A lower bound worked in full for diboron dioxide (OBBO), (4e, 4o)

The model geometry is linear, with these bond lengths in Å: B1–O1, B2–O2 1.20; B1–B2 1.65. H is the Coulomb Hamiltonian of 4 electrons in the 4 natural orbitals of a ¹Ag CASSCF/cc-pVDZ solution, with 11 inner orbitals (5 ag, 1 b₂g, 1 b₃g, 4 b₁u) kept full.

Orbitals (D2h labels; main atomic weights):
1 (b₂u), 2 (b₃u): π(B–O, B–B); O 2p 70%, B 2p 29%
3 (b₂u), 4 (b₃u): mixed π; B 2p 68%, O 2p 28%

With E_pq = Σ_σ a†_pσ a_qσ, and leaving out the constant energy of the nuclei and inner orbitals, H = Σ h_pq E_pq + ½ Σ (pq|rs)(E_pq E_rs − δ_qr E_ps). The integrals below, rounded to whole millihartrees (mEh), define this finite model, whose lower bounds say nothing about the continuum. Those not related to them by permutation symmetry are zero.
h₁₁ = −1628, h₂₂ = −1628, h₃₃ = −1076, h₄₄ = −1076, h₁₃ = −168, h₂₄ = 168
(11|11) = 378, (22|22) = 378, (33|33) = 374, (44|44) = 374, (11|22) = 352, (11|33) = 354, (11|44) = 335, (22|33) = 335, (22|44) = 354, (33|44) = 350
(12|12) = 13, (13|13) = 84, (14|14) = 8, (23|23) = 8, (24|24) = 84, (34|34) = 12
(11|13) = 62, (11|24) = −53, (12|14) = −4, (12|23) = 4, (12|34) = −10, (13|22) = 53, (13|24) = −69, (13|33) = 19, (13|44) = 18, (14|23) = −8, (14|34) = 1, (22|24) = −62, (23|34) = −1, (24|33) = −18, (24|44) = −19

Enclose its lowest singlet energy E by a trial state and a certificate short enough to check.

Energy bounds are rounded outwards (lower ones down, upper ones up), and floors on eigenvalues and the certificate's constant are rounded down. Gaps come from the printed energies.

The determinant Φ with occupations |2200⟩ has E₀ = 2h₁₁ + 2h₂₂ + (11|11) + (22|22) + 4(11|22) − 2(12|12) = −4374. These orthogonal functions have its spin:
E₃₁E₄₂Φ, with squared norm 4 and coupling to Φ 4(13|24) − 2(14|23) = −260
E₃₁²Φ/2, with coupling to Φ (13|13) = 84, lies −2h₁₁ + 2h₃₃ − (11|11) + (33|33) − 4(11|22) + 4(22|33) + 2(12|12) − 2(23|23) = 1042 above it
E₄₂²Φ/2, with coupling to Φ (24|24) = 84
On Φ and these, H − E₀ has the lower triangle [0; −260, 4774; 84, −256, 1042; 84, −256, 0, 1042]. The coefficients 1, 0.05, −0.07, −0.07 give E ≤ −4374 − 23.7894/1.0198 ≤ −4397.32. Full CI, which is numerically exact, gives E ≤ −4398.333, so the correlation energy E₀ − E is 24.333 mEh.

On 4 electrons, H is a sum over pairs of K = (h + h′)/3 + v, where h and h′ act on the pair's two electrons and v is their repulsion. A singlet has on average 3 singlet and 3 triplet pairs. Each costs at least K's lowest eigenvalue for its spin (the D condition). The normalized pair 11 has 2×(−1628)/3 + 378 = −707.3, and 12 has (−1628 − 1628)/3 + 352 ± 13. Here are K's blocks, as rounded lower triangles, each with a floor on its eigenvalues that was proved by exact elimination.
Singlet 11, 13, 22, 24, 33, 44: [−707.3; 8.5, −463.3; 13.0, 5.7, −707.3; −5.7, −18.0, −8.5, −463.3; 84.0, −52.3, 8.0, −1.4, −343.3; 8.0, 1.4, 84.0, 52.3, 12.0, −343.3] ≥ −736.3
Singlet 12, 14, 23, 34: [−720.3; −1.0, −558.3; 1.0, −79.0, −558.3; −77.0, −37.0, 37.0, −355.3] ≥ −736.5
Triplet 12, 14, 23, 34: [−746.3; 7.0, −574.3; 7.0, 59.0, −574.3; −61.0, −39.0, −39.0, −379.3] ≥ −756.3
Triplet 13, 24: [−631.3; −2.0, −631.3] ≥ −633.4
So E ≥ −3×736.5 − 3×756.3 = −4478.4, a gap of 329% of the correlation energy.

Holes give the Q condition. The full shell has the Fock elements F₁₁ = −1628 + 378 + 2×352 − 13 + 2×354 − 84 + 2×335 − 8 = 727, F₂₂ = −1628 + 378 + 2×352 − 13 + 2×335 − 8 + 2×354 − 84 = 727, F₃₃ = −1076 + 374 + 2×354 − 84 + 2×335 − 8 + 2×350 − 12 = 1272, F₄₄ = −1076 + 374 + 2×335 − 8 + 2×354 − 84 + 2×350 − 12 = 1272, F₁₃ = 50 and F₂₄ = −50, and the energy tr(h + F) = −1410. Its 4 holes have −F for h and the same repulsion, and form 3 singlet and 3 triplet pairs.
Singlet 11, 13, 22, 24, 33, 44: [−106.7; 64.1, −228.3; 13.0, 5.7, −106.7; −5.7, −18.0, −64.1, −228.3; 84.0, 3.3, 8.0, −1.4, −474.0; 8.0, 1.4, 84.0, −3.3, 12.0, −474.0] ≥ −501.6
Singlet 12, 14, 23, 34: [−119.7; −40.3, −323.3; 40.3, −79.0, −323.3; −77.0, 2.3, −2.3, −486.0] ≥ −501.8
Triplet 12, 14, 23, 34: [−145.7; −32.3, −339.3; −32.3, 59.0, −339.3; −61.0, 0.3, 0.3, −510.0] ≥ −520.2
Triplet 13, 24: [−396.3; −2.0, −396.3] ≥ −398.4
So E ≥ −1410 − 3×501.8 − 3×520.2 = −4476.0, a gap of 319%.

Subtracting squares first does better. Let γ_pq = ⟨E_pq⟩ and Γ_pq,rs = Σ_στ ⟨a†_pσ a†_qτ a_sτ a_rσ⟩ = Γ_qp,sr = Γ_rs,pq in a real state, so that ⟨H⟩ = Σ h_pq γ_pq + ½ Σ (pr|qs) Γ_pq,rs. ‖B‖² is ⟨B†B⟩ summed over any spin components, and P†_pq = a†_p↑a†_q↓ + a†_q↑a†_p↓ (one term if p = q).
s₁ = ‖E₂₄ − 0.76E₁₃ − 0.16E₃₁ + 0.15E₄₂‖² = 0.0256γ₁₁ + 0.0225γ₂₂ + 0.5776γ₃₃ + γ₄₄ + 0.6032Γ₁₃,₃₁ + 1.0225Γ₂₄,₄₂ + 0.2432Γ₁₁,₃₃ − 0.548Γ₁₂,₃₄ − 1.568Γ₁₄,₃₂ + 0.3Γ₂₂,₄₄
s₂ = ‖E₁₄ + 0.19E₂₁ − 0.19E₄₃ − 0.06E₁₂‖² = 0.0361γ₁₁ + 0.0036γ₂₂ + 0.0361γ₃₃ + γ₄₄ − 0.12γ₂₄ + 0.0397Γ₁₂,₂₁ + Γ₁₄,₄₁ + 0.0361Γ₃₄,₄₃ − 0.0228Γ₁₁,₂₂ + 0.38Γ₁₁,₂₄ − 0.12Γ₁₂,₄₁ + 0.0228Γ₁₃,₂₄ − 0.38Γ₁₃,₄₄ − 0.0722Γ₁₄,₂₃
s₃ = ‖P†₂₂ + 0.08P†₄₄ − 0.08P†₂₄‖² = 1.0192 − 1.0064γ₂₂ − 0.0128γ₄₄ + 0.1728γ₂₄ + 0.5Γ₂₂,₂₂ + 0.0064Γ₂₄,₂₄ + 0.0064Γ₂₄,₄₂ + 0.0032Γ₄₄,₄₄ − 0.16Γ₂₂,₂₄ + 0.08Γ₂₂,₄₄ − 0.0128Γ₂₄,₄₄
s₄ = ‖E₂₁ − 0.94E₄₃ − 0.36E₁₄ + 0.18E₁₂‖² = γ₁₁ + 0.0324γ₂₂ + 0.8836γ₃₃ + 0.1296γ₄₄ − 0.1296γ₂₄ + 1.0324Γ₁₂,₂₁ + 0.1296Γ₁₄,₄₁ + 0.8836Γ₃₄,₄₃ + 0.36Γ₁₁,₂₂ − 0.72Γ₁₁,₂₄ − 0.1296Γ₁₂,₄₁ − 0.3384Γ₁₃,₂₄ + 0.6768Γ₁₃,₄₄ − 1.88Γ₁₄,₂₃
s₅ = ‖P†₁₁ + 0.11P†₁₃ + 0.08P†₃₃‖² = 1.0306 − 1.0121γ₁₁ − 0.0185γ₃₃ − 0.2376γ₁₃ + 0.5Γ₁₁,₁₁ + 0.0121Γ₁₃,₁₃ + 0.0121Γ₁₃,₃₁ + 0.0032Γ₃₃,₃₃ + 0.22Γ₁₁,₁₃ + 0.08Γ₁₁,₃₃ + 0.0176Γ₁₃,₃₃
s₆ = ‖P†₁₂ + 0.12P†₂₃ − 0.08P†₃₄‖² = 2.0416 − γ₁₁ − 1.0144γ₂₂ − 0.0208γ₃₃ − 0.0064γ₄₄ − 0.24γ₁₃ + 0.0192γ₂₄ + Γ₁₂,₁₂ + Γ₁₂,₂₁ + 0.0144Γ₂₃,₂₃ + 0.0144Γ₂₃,₃₂ + 0.0064Γ₃₄,₃₄ + 0.0064Γ₃₄,₄₃ + 0.24Γ₁₂,₂₃ + 0.24Γ₁₂,₃₂ − 0.16Γ₁₂,₃₄ − 0.16Γ₁₂,₄₃ − 0.0192Γ₂₃,₃₄ − 0.0192Γ₂₃,₄₃
s₇ = ‖E₁₃ − 0.3E₄₄ − 0.09E₄₂ + 0.08E₃₁‖² = 0.0064γ₁₁ + 0.0081γ₂₂ + γ₃₃ + 0.09γ₄₄ + 0.054γ₂₄ + 1.0064Γ₁₃,₃₁ + 0.0081Γ₂₄,₄₂ + 0.09Γ₄₄,₄₄ + 0.16Γ₁₁,₃₃ − 0.18Γ₁₂,₃₄ − 0.0144Γ₁₄,₃₂ − 0.648Γ₁₄,₃₄ + 0.054Γ₂₄,₄₄
s₈ = ‖E₂₃ − 0.86E₃₄ + 0.84E₁₂‖² = 0.7056γ₂₂ + γ₃₃ + 0.7396γ₄₄ + 0.7056Γ₁₂,₂₁ + Γ₂₃,₃₂ + 0.7396Γ₃₄,₄₃ + 1.68Γ₁₃,₂₂ − 1.4448Γ₁₄,₂₃ − 1.72Γ₂₄,₃₃
s₉ = ‖E₂₄ − 0.1E₃₁ + 0.08E₄₂ − 0.02E₁₁‖² = 0.0104γ₁₁ + 0.0064γ₂₂ + γ₄₄ + 0.0004Γ₁₁,₁₁ + 0.01Γ₁₃,₃₁ + 1.0064Γ₂₄,₄₂ + 0.004Γ₁₁,₁₃ − 0.0432Γ₁₂,₁₄ − 0.2Γ₁₂,₃₄ − 0.016Γ₁₄,₃₂ + 0.16Γ₂₂,₄₄
s₁₀ = ‖E₂₃ − 0.62E₁₂ + 0.56E₃₄‖² = 0.3844γ₂₂ + γ₃₃ + 0.3136γ₄₄ + 0.3844Γ₁₂,₂₁ + Γ₂₃,₃₂ + 0.3136Γ₃₄,₄₃ − 1.24Γ₁₃,₂₂ − 0.6944Γ₁₄,₂₃ + 1.12Γ₂₄,₃₃

In ⟨H⟩ − 152s₁ − 41s₂ − 152.3s₃ − 35s₄ − 123.4s₅ − 33s₆ − 120s₇ − 20.1s₈ − 68s₉ − 19.9s₁₀, these coefficients change:
constant: −1.0192×152.3 − 1.0306×123.4 − 2.0416×33 ≥ −349.78
γ₁₁: −1628 − 0.0256×152 − 0.0361×41 − 35 + 1.0121×123.4 + 33 − 0.0064×120 − 0.0104×68 ≈ −1511.95
γ₂₂: −1628 − 0.0225×152 − 0.0036×41 + 1.0064×152.3 − 0.0324×35 + 1.0144×33 − 0.0081×120 − 0.7056×20.1 − 0.0064×68 − 0.3844×19.9 ≈ −1469.19
γ₃₃: −1076 − 0.5776×152 − 0.0361×41 − 0.8836×35 + 0.0185×123.4 + 0.0208×33 − 120 − 20.1 − 19.9 ≈ −1353.23
γ₄₄: −1076 − 152 − 41 + 0.0128×152.3 − 0.1296×35 + 0.0064×33 − 0.09×120 − 0.7396×20.1 − 68 − 0.3136×19.9 ≈ −1371.28
γ₁₃: −336 + 0.2376×123.4 + 0.24×33 ≈ −298.76
γ₂₄: 336 + 0.12×41 − 0.1728×152.3 + 0.1296×35 − 0.0192×33 − 0.054×120 ≈ 312.02
Γ₁₁,₁₁: 189 − 0.5×123.4 − 0.0004×68 ≈ 127.27
Γ₁₂,₁₂: 352 − 33 = 319
Γ₁₂,₂₁: 13 − 0.0397×41 − 1.0324×35 − 33 − 0.7056×20.1 − 0.3844×19.9 ≈ −79.59
Γ₁₃,₁₃: 354 − 0.0121×123.4 ≈ 352.51
Γ₁₃,₃₁: 84 − 0.6032×152 − 0.0121×123.4 − 1.0064×120 − 0.01×68 ≈ −130.63
Γ₁₄,₄₁: 8 − 41 − 0.1296×35 ≈ −37.54
Γ₂₂,₂₂: 189 − 0.5×152.3 = 112.85
Γ₂₃,₂₃: 335 − 0.0144×33 ≈ 334.52
Γ₂₃,₃₂: 8 − 0.0144×33 − 20.1 − 19.9 ≈ −32.48
Γ₂₄,₂₄: 354 − 0.0064×152.3 ≈ 353.03
Γ₂₄,₄₂: 84 − 1.0225×152 − 0.0064×152.3 − 0.0081×120 − 1.0064×68 ≈ −141.8
Γ₃₃,₃₃: 187 − 0.0032×123.4 ≈ 186.61
Γ₃₄,₃₄: 350 − 0.0064×33 ≈ 349.79
Γ₃₄,₄₃: 12 − 0.0361×41 − 0.8836×35 − 0.0064×33 − 0.7396×20.1 − 0.3136×19.9 ≈ −41.72
Γ₄₄,₄₄: 187 − 0.0032×152.3 − 0.09×120 ≈ 175.71
Γ₁₁,₁₃: 124 − 0.22×123.4 − 0.004×68 = 96.58
Γ₁₁,₂₂: 13 + 0.0228×41 − 0.36×35 ≈ 1.33
Γ₁₁,₂₄: −8 − 0.38×41 + 0.72×35 = 1.62
Γ₁₁,₃₃: 84 − 0.2432×152 − 0.08×123.4 − 0.16×120 ≈ 17.96
Γ₁₂,₁₄: −106 + 0.0432×68 ≈ −103.06
Γ₁₂,₂₃: 8 − 0.24×33 = 0.08
Γ₁₂,₃₂: 106 − 0.24×33 = 98.08
Γ₁₂,₃₄: −138 + 0.548×152 + 0.16×33 + 0.18×120 + 0.2×68 ≈ −14.22
Γ₁₂,₄₁: −8 + 0.12×41 + 0.1296×35 ≈ 1.46
Γ₁₂,₄₃: −16 + 0.16×33 = −10.72
Γ₁₃,₂₂: 8 − 1.68×20.1 + 1.24×19.9 ≈ −1.09
Γ₁₃,₂₄: −20 − 0.0228×41 + 0.3384×35 ≈ −9.09
Γ₁₃,₃₃: 38 − 0.0176×123.4 ≈ 35.83
Γ₁₃,₄₄: 2 + 0.38×41 − 0.6768×35 ≈ −6.11
Γ₁₄,₂₃: −20 + 0.0722×41 + 1.88×35 + 1.4448×20.1 + 0.6944×19.9 ≈ 91.62
Γ₁₄,₃₂: −138 + 1.568×152 + 0.0144×120 + 0.016×68 ≈ 103.15
Γ₁₄,₃₄: 36 + 0.648×120 = 113.76
Γ₂₂,₂₄: −124 + 0.16×152.3 ≈ −99.63
Γ₂₂,₄₄: 84 − 0.3×152 − 0.08×152.3 − 0.16×68 ≈ 15.34
Γ₂₃,₃₄: −2 + 0.0192×33 ≈ −1.37
Γ₂₃,₄₃: −36 + 0.0192×33 ≈ −35.37
Γ₂₄,₃₃: −2 + 1.72×20.1 − 1.12×19.9 ≈ 10.28
Γ₂₄,₄₄: −38 + 0.0128×152.3 − 0.054×120 ≈ −42.53
Sharing each, unrounded, among its equal moments gives new integrals, and a new K.
Singlet 11, 13, 22, 24, 33, 44: [−753.42; −2.13, −733.18; 1.33, −0.77, −753.76; 1.15, −12.55, 3.09, −735.60; 17.96, −45.08, 8.00, 7.27, −528.94; 8.00, −4.32, 15.34, 43.47, 12.00, −562.76] ≥ −755.35
Singlet 12, 14, 23, 34: [−754.31; 1.20, −663.61; −0.71, 97.39, −638.76; −12.47, 8.09, 33.64, −600.11] ≥ −755.35
Triplet 12, 14, 23, 34: [−595.12; −0.26, −588.54; 0.79, −5.77, −573.81; −1.75, 6.09, −35.00, −516.66] ≥ −595.17
Triplet 13, 24: [−471.93; 3.45, −452.00] ≥ −472.52
So E ≥ −349.78 − 3×755.35 − 3×595.17 = −4401.34, a gap of 12%, and with the short trial state −4401.34 ≤ E ≤ −4397.32.

What each square buys, with the weights optimized afresh each time:
square | E ≥ with those up to it | E ≥ with all but it
s₁ | −4437.1 | −4440.8
s₂ | −4435.2 | −4404.1
s₃ | −4434.1 | −4428.8
s₄ | −4414.5 | −4426.2
s₅ | −4411.6 | −4414.1
s₆ | −4405.5 | −4410.9
s₇ | −4404.1 | −4404.7
s₈ | −4403.2 | −4403.7
s₉ | −4402.4 | −4402.9
s₁₀ | −4401.0 | −4402.4

A semidefinite program over all squares of aa, a†a† and a†a (DQG) certifies −4398.609 (a gap of 1.1%, in 0.07 s). Adding T1 and T2′, the sums of two squares of cubic operators whose three-electron terms cancel, gives −4398.390 (a gap of 0.23%, in 0.2 s).